Relaxation rate of a birth–death process with cooperatively repressed production

A count n = 0, 1, 2, … rises by one at rate b(n) = 50/(n² + 9) (cooperatively repressed production) and falls by one at rate d(n) = 0.25n + 2 min(n, 2) (decay + service). Bound the generator's gap Δ, with no cut-off on n.

Bounds are rounded outwards (lower ones down, upper ones up), and the constant B in Hardy's inequality is rounded up. Percentages come from the printed bounds.

For any observable f, the differences f(n+1) − f(n) decay under a tridiagonal matrix whose row n is −d(n), a(n) = b(n) + d(n+1), −b(n+1). Constants drop out, so its lowest level is Δ. A positive trial vector with successive ratios v(n) gives Chen's Barta-type bound Δ ≥ inf κ(n), κ = a(n) − d(n)/v(n−1) − b(n+1)v(n).
With v = 1, κ = (n⁴ + 2n³ + 19n² + 418n + 290)/[4(n² + 9)(n² + 2n + 10)] for n ≥ 2, and runs 101/36, 177/52, 1.32, 37/36, 53/68, 0.609, …. Its infimum is the limit n → ∞, so Δ ≥ 1/4.
With v = 5/4, κ = (n⁵ + 23n⁴ + 61n³ + 167n² + 2468n + 640)/[20(n² + 9)(n² + 2n + 10)] for n ≥ 2, and runs 14/9, 188/65, 1.52, 133/90, 24/17, 1.38, 1.38, 1.41, …. Its least value is at n = 5, so Δ ≥ 1.38.

From π(n+1)/π(n) = b(n)/d(n+1), the equilibrium π runs 0.0972, 0.2399, 0.2666, 0.2158, 0.1199, 0.0457, 0.0122, 0.0024, …, with median 2. Hardy's inequality gives Δ ≥ 1/(4B), where B is the largest product of a tail's probability and the resistance Σ1/(πb) between it and the median. From the unrounded π, the largest on each side are 0.337 × 0.834 for n ≤ 1 and 0.181 × 2.64 for n ≥ 4. So Δ ≥ 1/(4 × 0.478) ≥ 0.523.

To force κ ≥ x, take p(n) = b(n+1)v(n) from the pivots p(n) = a(n) − x − b(n)d(n)/p(n−1):
n | b | d | a | p at x = 1.67, rounded down | at 1.68, up
0 | 50/9 | 0 | 281/36 | 6.135 | 6.126
1 | 5 | 2.25 | 9.5 | 5.996 | 5.984
2 | 50/13 | 4.5 | 447/52 | 4.039 | 4.024
3 | 25/9 | 4.75 | 70/9 | 2.841 | 2.819
4 | 2 | 5 | 7.25 | 2.06 | 2.023
5 | 25/17 | 5.25 | 237/34 | 1.552 | 1.475
6 | 10/9 | 5.5 | 247/36 | 1.253 | 1.038
7 | 25/29 | 5.75 | 199/29 | – | 0.4067
8 | 50/73 | 6 | 2025/292 | – | −4.849
As p(6) ≥ (7/5)b(7), continue with v = 7/5. Then κ(7 + j) − 1.67 ≥ (25j⁵ + 828j⁴ + 11215j³ + 69440j² + 194950j + 186752)/[350(j² + 16j + 73)(j² + 14j + 58)] ≥ 0, so Δ ≥ 1.67. The pivot −4.849 shows that a finite block has a level at or below 1.68, so Δ ≤ 1.68.

The same two tests, with x optimized:
pivots kept | tail v | Δ ≥ | Δ ≤ | width over the best upper bound | seconds
2 | 4/3 | 1.51 | 5.20 | 220% | 0.1
3 | 13/9 | 1.600 | 3.50 | 113% | 0.1
5 | 7/5 | 1.6650 | 2.03 | 22% | 0.1
7 | 11/8 | 1.6734 | 1.712 | 2.3% | 0.1
9 | 4/3 | 1.67459 | 1.6761 | 0.090% | 0.1
10 | 13/10 | 1.67462 | 1.67482 | 0.012% | 0.1
12 | 9/7 | 1.67462 | 1.67464 | 0.0012% | 0.1

So 1.67462 ≤ Δ ≤ 1.67464, a width of 0.0012% of the upper bound. Hardy reaches 31% of that bound, and v = 5/4 reaches 82%. The test function n has ⟨b⟩/Var n ≈ 3.69/1.95, about 1.13 times that bound (uncertified).